Which solvable potential comes closest to a sum of inverse powers in two dimensions?

In the continuum in two dimensions, H = −∇² + V(r) (ħ = 1, mass ½), with V(r) = −4/r + 2/r^(3/2). With n radial nodes, bound the levels (n = 0, |m| = 1), (n = 1, m = 0), (n = 0, |m| = 2) and (n = 2, m = 0) by pointwise comparison with solvable potentials. Errors, in brackets, are relative to the binding energy.

Bounds are rounded outwards (lower ones down, upper ones up). Errors and the gap come from the printed numbers.

Let U be V plus the centrifugal term. If U − W ≥ c everywhere, min–max puts each level above c plus W's level, and U − W ≤ c puts it below. Each c is proved in interval arithmetic, for rounded parameters. Only some of the forms tried are listed. On each side the last is the best, leaving aside any that barely improves on a simpler one. Errors are measured from the middle of the node count's interval.

For n = 0, |m| = 1, U = −4/r + 2/r^(3/2) + 0.75/r², and a validated node count gives −0.66743 < E < −0.66742.
- The Coulomb form, W = s(s − 1)/r² − b/r, has the level −b²/(2n + 2s)². With s = 1.5 and b = 2: W = 0.75/r² − 2/r and U − W ≥ −0.2963, tightest at r ≈ 2.3. Adding −(2/3)² ≈ −0.4444 gives E ≥ −0.741 (11%).
- The Pöschl–Teller form, W = α²s(s − 1)/sinh²(αr) − α²b(b + 1) sech²(αr), has the level −α²(b − s − 2n)² if b > s + 2n. With α = 0.42, s = 1.28 and b = 2.19: W = 0.06322176/sinh²(0.42r) − 1.23234804 sech²(0.42r) and U − W ≥ −0.5564, tightest at r ≈ 1.1 and 3.6. Adding −(0.42·0.91)² ≈ −0.1461 gives E ≥ −0.703 (5.3%).
- From below, the search found no gain from moving s away from 1.5 in the Coulomb form.
- Pöschl–Teller, with α = 0.24, s = 1.63 and b = 4.72: W = 0.05914944/sinh²(0.24r) − 1.55510784 sech²(0.24r) and U − W ≤ 0.0026, tightest at r ≈ 2.9 and ∞. Adding −(0.24·3.09)² ≈ −0.5500 gives E ≤ −0.547 (18%).
- Kratzer, with s = 2.05 and b = 3.29: W = 2.1525/r² − 3.29/r and U − W ≤ 0.0016, tightest at r ≈ 2.0 and ∞. Adding −(3.29/4.1)² ≈ −0.6439 gives E ≤ −0.642 (3.8%).
- The trigonometric Rosen–Morse form, W = s(s − 1)α²/sin²(αr) − bα cot(αr), has the level −b²/(2n + 2s)² + α²(n + s)² inside a wall at π/α. With α = 0.13, s = 1.87 and b = 2.69: W = 0.02749461/sin²(0.13r) − 0.3497 cot(0.13r) and U − W ≤ −0.20364, tightest at r ≈ 3.8. Adding 0.2431² − (2.69/3.74)² ≈ −0.45822 gives E ≤ −0.6618 (0.84%).
The gap is 6.2%. This is how far the two best curves lie from U:
r | 0.92 | 1.7 | 2.9 | 4.5 | 6.6
probability inside r | 2% | 15% | 50% | 84% | 98%
Pöschl–Teller, below | 0.0234 | 0.0294 | 0.0094 | 0.0156 | 0.1036
trigonometric Rosen–Morse, above | 0.0130 | 0.0032 | 0.0012 | 0.0009 | 0.0130

For n = 1, m = 0, U = −4/r + 2/r^(3/2) − 0.25/r², and a validated node count gives −0.4316 < E < −0.4315.
- Coulomb, with s = 0.5 and b = 1.99: W = −0.25/r² − 1.99/r and U − W ≥ −0.3008, tightest at r ≈ 2.2. Adding −(1.99/3)² ≈ −0.4400 gives E ≥ −0.741 (72%).
- Pöschl–Teller, with α = 0.12, s = 1.01 and b = 7.29: W = 0.00014544/sinh²(0.12r) − 0.87025104 sech²(0.12r) and U − W ≤ 0.0013, tightest at r ≈ 6.0 and ∞. Adding −(0.12·4.28)² ≈ −0.2638 gives E ≤ −0.262 (39%).
- Kratzer, with s = 1.67 and b = 3.27: W = 1.1189/r² − 3.27/r and U − W ≤ 0.0003, tightest at r ≈ 1.9 and ∞. Adding −(3.27/5.34)² ≈ −0.3750 gives E ≤ −0.374 (13%).
- Trigonometric Rosen–Morse, with α = 0.11, s = 1.38 and b = 2.59: W = 0.00634524/sin²(0.11r) − 0.2849 cot(0.11r) and U − W ≤ −0.1871, tightest at r ≈ 0.76 and 6.3. Adding 0.2618² − (2.59/4.76)² ≈ −0.2275 gives E ≤ −0.414 (4.1%).

For n = 0, |m| = 2, U = −4/r + 2/r^(3/2) + 3.75/r², and a validated node count gives −0.357222 < E < −0.357221.
- Coulomb, with s = 2.5 and b = 2.62: W = 3.75/r² − 2.62/r and U − W ≥ −0.0974, tightest at r ≈ 4.7. Adding −(2.62/5)² ≈ −0.2746 gives E ≥ −0.372 (4.1%).
- Pöschl–Teller, with α = 0.2, s = 1.86 and b = 3.33: W = 0.063984/sinh²(0.2r) − 0.576756 sech²(0.2r) and U − W ≥ −0.27992, tightest at r ≈ 2.9 and 6.9. Adding −(0.2·1.47)² ≈ −0.08644 gives E ≥ −0.3664 (2.6%).
- Pöschl–Teller, with α = 0.13, s = 2.57 and b = 6.82: W = 0.06818981/sinh²(0.13r) − 0.90131756 sech²(0.13r) and U − W ≤ 0.0009, tightest at r ≈ 5.6 and ∞. Adding −(0.13·4.25)² ≈ −0.3053 gives E ≤ −0.304 (15%).
- Kratzer, with s = 2.95 and b = 3.5: W = 5.7525/r² − 3.5/r and U − W ≤ 0, tightest at r ≈ 4.0 and ∞. Adding −(3.5/5.9)² ≈ −0.35191 gives E ≤ −0.3519 (1.5%).
- Trigonometric Rosen–Morse, with α = 0.05, s = 2.79 and b = 3.08: W = 0.01248525/sin²(0.05r) − 0.154 cot(0.05r) and U − W ≤ −0.071103, tightest at r ≈ 7.9. Adding 0.1395² − (3.08/5.58)² ≈ −0.285212 gives E ≤ −0.35631 (0.26%).

For n = 2, m = 0, U = −4/r + 2/r^(3/2) − 0.25/r², and a validated node count gives −0.2333 < E < −0.2332.
- Coulomb, with s = 0.5 and b = 2.63: W = −0.25/r² − 2.63/r and U − W ≥ −0.0953, tightest at r ≈ 4.8. Adding −(2.63/5)² ≈ −0.2767 gives E ≥ −0.372 (59%).
- Pöschl–Teller, with α = 0.055, s = 1.01 and b = 11.4: W = 0.0000305525/sinh²(0.055r) − 0.427614 sech²(0.055r) and U − W ≤ 0.0002, tightest at r ≈ 13 and ∞. Adding −(0.055·6.39)² ≈ −0.1235 gives E ≤ −0.123 (47%).
- Kratzer, with s = 1.81 and b = 3.42: W = 1.4661/r² − 3.42/r and U − W ≤ 0.001, tightest at r ≈ 2.9 and ∞. Adding −(3.42/7.62)² ≈ −0.2014 gives E ≤ −0.200 (14%).
- Trigonometric Rosen–Morse, with α = 0.056, s = 1.44 and b = 2.79: W = 0.0019869696/sin²(0.056r) − 0.15624 cot(0.056r) and U − W ≤ −0.0956, tightest at r ≈ 0.92 and 12. Adding 0.19264² − (2.79/6.88)² ≈ −0.1273 gives E ≤ −0.222 (4.8%).

By these comparisons, the step from (n = 0, |m| = 1) up to (n = 1, m = 0) is between −0.08 and 0.29, which leaves their order open.